Certified bond orders and charges of tropolone in the Hubbard model

The molecule is C₇H₆O₂, with the SMILES O=C1C=CC=CC=C1O. Its nine heavy atoms, numbered in that order, have one π orbital each, and the nine bonds are 1–2–…–9 and 2–8. The Hamiltonian is H = −t Σ hᵢⱼ + Σ εᵢnᵢ + U Σ nᵢ↑nᵢ↓, where hᵢⱼ = Σσ (c†ᵢσ cⱼσ + h.c.) hops along a bond. Here t = 1 and U = 3, so energies are in units of t. The site energy εᵢ is −1 on oxygen 1, −3.5 on oxygen 9, and 0 elsewhere.

Consider the lowest state of this finite lattice model with 10 π electrons and total spin S = Sᶻ = 0, or the equal mixture if there are several. We bound its expectation values of 12 local operators X, such as h₁₂, n₉, n₃↑n₃↓ and S₃·S₄. A bond's order is ⟨hᵢⱼ⟩/2.

Bounds are rounded outwards (lower ones down, upper ones up, after a tiny safety margin that can shift even round values). Ratios and percentages come from the printed numbers.

The Hückel levels are −3.811, −2.126, −1.618, −1.184, −0.659, 0.514, 0.618, 1.810 and 1.956, so 10 free electrons close a shell below a gap of 1.173. Atom by atom, the frontier orbitals are (0.63, −0.22, −0.38, −0.04, 0.36, 0.27, −0.18, −0.39, 0.14) at −0.659 and (0.03, −0.04, 0.52, −0.22, −0.40, 0.43, 0.18, −0.53, 0.13) at 0.514. A Lanczos vector of spin 0 over 15,876 determinants shows that the lowest singlet has ⟨H⟩ ≤ −10.8220, against −9.8235 for the best determinant found, a correlation energy of 0.9985. So that singlet's ⟨X⟩ lies between the least and greatest values over all moments that obey its ceiling on ⟨H⟩, make ⟨A†B⟩ a positive semidefinite matrix, and have ⟨A†Z⟩ = 0 for Z = Σnᵢ − 10 and the total Sᶻ and S⁺. They are also invariant under spin rotations. A and B run over 1, cᵢσ, nᵢ, nᵢ↑nᵢ↓, cᵢ↑cᵢ↓ and the spins Sᵢ and the families below, together with adjoints, spin-rotated images and i ↔ j.

level | added | moments | ⟨H⟩ ≥ | room under the ceiling | room/correlation energy | seconds for all X
1 | nᵢ↓cᵢ↑ on the 9 atoms | 378 | −11.4614 | 0.6394 | 64% | 3.1
2 | Sᶻᵢcⱼ↑ + S⁻ᵢcⱼ↓ on the 9 bonds | 763 | −11.0898 | 0.2678 | 27% | 11
3 | Sᶻᵢcₖ↑ + S⁻ᵢcₖ↓ on the 11 pairs i, k two bonds apart; c†ᵢσ cⱼσ′ and cᵢσ cⱼσ′ on the 9 bonds | 1902 | −10.9809 | 0.1589 | 16% | 98
4 | stationarity conditions, ⟨[H, A†B]⟩ = 0, true of any eigenstate, for A and B of the form cᵢ↑ or nᵢ↓cᵢ↑ | 1988 | −10.9757 | 0.1537 | 15% | 110

Each end of each interval on ⟨X⟩ has its own verified certificate.

X | free electrons | level 1 | level 2 | level 3 | level 4 | trial state
h₁₂ | 1.052 | [0.09, 1.90] | [0.61, 1.77] | [0.820, 1.689] | [0.929, 1.536] | 1.398
h₂₃ | 1.122 | [−0.14, 1.71] | [0.17, 1.44] | [0.325, 1.301] | [0.454, 1.148] | 0.761
h₂₈ | 1.028 | [−0.17, 1.66] | [0.17, 1.42] | [0.311, 1.276] | [0.442, 1.135] | 0.760
h₃₄ | 1.385 | [0.02, 1.89] | [0.55, 1.77] | [0.766, 1.691] | [0.898, 1.551] | 1.369
h₈₉ | 0.494 | [−0.27, 1.42] | [0.04, 1.14] | [0.170, 1.016] | [0.439, 0.790] | 0.592
h₁₂ − h₈₉ | 0.558 | [−0.70, 1.78] | [−0.14, 1.47] | [0.086, 1.312] | [0.320, 1.007] | 0.806
n₂ | 0.848 | [0.51, 1.45] | [0.67, 1.27] | [0.735, 1.190] | [0.884, 1.052] | 0.949
n₉ | 1.946 | [1.46, 2.01] | [1.64, 2.00] | [1.722, 1.993] | [1.816, 1.943] | 1.910
n₃↑n₃↓ | 0.224 | [−0.01, 0.49] | [0.00, 0.34] | [0.024, 0.275] | [0.069, 0.212] | 0.125
n₉↑n₉↓ | 0.946 | [0.47, 1.01] | [0.65, 1.00] | [0.726, 0.993] | [0.819, 0.943] | 0.911
S₃·S₄ | −0.180 | [−0.72, 0.72] | [−0.62, −0.02] | [−0.562, −0.121] | [−0.505, −0.157] | −0.399
S₈·S₉ | −0.023 | [−0.47, 0.47] | [−0.21, 0.03] | [−0.141, 0.011] | [−0.100, 0.000] | −0.033

Level 3 proves that bond 1–2 has a higher order than 8–9. Level 4 proves that the interaction lowers ⟨n₃↑n₃↓⟩. No level proves that the interaction lowers ⟨S₃·S₄⟩ or that atom 2 has a positive π charge, as in the trial state. Subtracting level 4's intervals of h₁₂ and h₈₉ would give [0.139, 1.097], 1.39 times as wide as bounding the difference itself. Stationarity narrows the intervals by 21% for S₃·S₄ up to 63% for n₂.

A worse trial state raises the ceiling. At level 3 the interval for h₈₉ then grows like this:

ceiling raised by | room | interval | width/√room
0 | 0.1589 | [0.170, 1.016] | 2.1
0.2 | 0.3589 | [−0.051, 1.221] | 2.1
0.5 | 0.6589 | [−0.287, 1.431] | 2.1
2 | 2.1589 | [−1.005, 1.923] | 2.0

From the first row to the third, the width goes as the room to the power 0.50, near the ½ expected if the least energy at fixed ⟨X⟩ is quadratic in ⟨X⟩.